A static Holstein distortion of the spinless t–V model on a chain with four-rings and eight sites per cell at n = 1/2

Spinless fermions move on an infinite one-dimensional lattice with sites A, B, C, D, E, F, G and L in each cell. Each cell's bonds, with the far end's cell offset in brackets, are of four types:
  α: A–B, B–D, E–F, F–L
  β: A–C, C–D, E–G, G–L
  γ: B–F, F–B(1)
  δ: D–E, L–A(1)
Coordination numbers are 3 for A, D, E and L, 4 for B and F, and 2 for C and G.

  H = Σ_bonds [−t T_ij + V q_i q_j],

with T_ij = c†_i c_j + h.c. and q_i = n_i − ½. Here t = 1 and V = 0.5. There are n = 1/2 fermions per site, or 4 per cell, and e is the ground-state energy per site. A static distortion adds u n_i to H on A and D, and subtracts it on E and L, at an elastic cost Ku² per site, with |u| ≤ 4. For which K does the minimum of Φ = e(u) + Ku² provably lie at u ≠ 0, and where?

Bounds on e, Φ and |u| are rounded outwards (lower ones down, upper ones up), and the limits on K down. Gaps come from the printed numbers.

Lower bounds come from Anderson's argument. In a symmetry-averaged state equivalent terms have equal means, so one cell of H − μ Σ q_i has the same mean as any cluster operator h with the same total coefficient for each type of term. That mean is at least the lowest level of h over all particle numbers. The equivalent sites are A ~ D ~ E ~ L, B ~ F and C ~ G. At u ≠ 0 only the symmetries that keep the distortion count, so some types split. The coefficients are optimized on the sites B0 C0 D0 E0 F0 G0, and then on B0 C0 D0 E0 F0 G0 L0 A1 B1 C1 D1 E1 F1, in 4 s a point. Sites are named by position, so B1 is site B of cell 1. Upper bounds are from matrix-product states of bond dimension up to 56. The gap between the two is given relative to the energy 0.7668 that the undistorted trial state gains over uncorrelated sites, filled at random. At u = 0 these have energy 0.

At u = 0, with sites numbered from 1 as listed, the coefficients on six sites round to
  h = −4(T_13 + T_45)/2 − 4(T_23 + T_46)/2 − 2 T_15 − 2 T_34 + 2(q_1 q_3 + q_4 q_5)/2 + 2(q_2 q_3 + q_4 q_6)/2 + q_1 q_5 + q_3 q_4.
With 0, 1, 2, … fermions the lowest levels are about 1.50, −4.23, −6.46, −7.877, −6.46, −4.23, 1.50. The proved minimum gives e ≥ −7.8770/8 ≥ −0.9847.

At u = 2, the coefficients on six sites, at μ = 0, round to
  h = −2 T_13 − 2 T_23 − 2 T_15 − 2 T_34 − 2 T_45 − 2 T_46 + q_1 q_3 + q_2 q_3 + q_1 q_5 + q_3 q_4 + q_4 q_5 + q_4 q_6 + 4 q_3 − 4 q_4.
The levels are about 1.50, −5.86, −8.37, −9.434, −8.37, −5.86, 1.50. The proved minimum gives e ≥ −9.4345/8 ≥ −1.1794.

The table's other lower bounds, including all those on 13 sites, come from separate certificates that are not shown. Unless stated otherwise, what follows uses the better lower bound in each row.
u | lower bound, 6 sites | lower bound, 13 sites | upper bound | gap
0 | −0.9847 | −0.7931 | −0.7668 | 3.4%
0.25 | −0.9884 | −0.8025 | – | –
0.5 | −0.9992 | −0.8257 | −0.8081 | 2.3%
1 | −1.0403 | −0.8928 | −0.8777 | 2.0%
1.5 | −1.1023 | −0.9745 | −0.9607 | 1.8%
2 | −1.1794 | −1.0653 | −1.0524 | 1.7%
2.5 | −1.2672 | −1.1624 | −1.1502 | 1.6%
3 | −1.3628 | −1.2645 | −1.2527 | 1.5%
4 | −1.5696 | −1.4788 | – | –

The lattice distorts if some trial state has Φ below the lower bound at u = 0:
  u = 0.5: (−0.7931 + 0.8081)/0.5² proves it for K < 0.060
  u = 1: (−0.7931 + 0.8777)/1² proves it for K < 0.084
  u = 1.5: (−0.7931 + 0.9607)/1.5² proves it for K < 0.074
  u = 2: (−0.7931 + 1.0524)/2² proves it for K < 0.064
  u = 2.5: (−0.7931 + 1.1502)/2.5² proves it for K < 0.057
  u = 3: (−0.7931 + 1.2527)/3² proves it for K < 0.051
So u ≠ 0 for every K < 0.084. The bound from six sites would reach K < 0.029. If the trial energy at u = 0 were exact, the limit would be 0.165.

A symmetry reverses u, and e is concave in u since H is linear in it. So between grid points e lies above the chords of the lower bounds. At K = 0.068 the best trial state has Φ ≤ −0.8777 + 0.068 × 1² ≤ −0.8097.
range of u | slope of the chord | Φ is at least | verdict
0 to 0.25 | −0.0376 | −0.7983 | excluded
0.25 to 0.5 | −0.0928 | −0.8087 | excluded
0.5 to 1 | −0.1342 | −0.8249 | possible
1 to 1.5 | −0.1634 | −0.8276 | possible
1.5 to 2 | −0.1816 | −0.8215 | possible
2 to 2.5 | −0.1942 | −0.7933 | excluded
2.5 to 3 | −0.2042 | −0.7374 | excluded
3 to 4 | −0.2143 | −0.6525 | excluded
Solving for the crossings, and rounding outwards, leaves 0.51 ≤ |u| ≤ 1.79.

At K = 0.047, u = 2 gives Φ ≤ −0.8644, which leaves 1.35 ≤ |u| ≤ 2.62. At K = 0.1, u = 0.5 gives Φ ≤ −0.7831, which leaves |u| ≤ 1.18. At K = 0.4, u = 0 gives Φ ≤ −0.7668, which leaves |u| ≤ 0.33.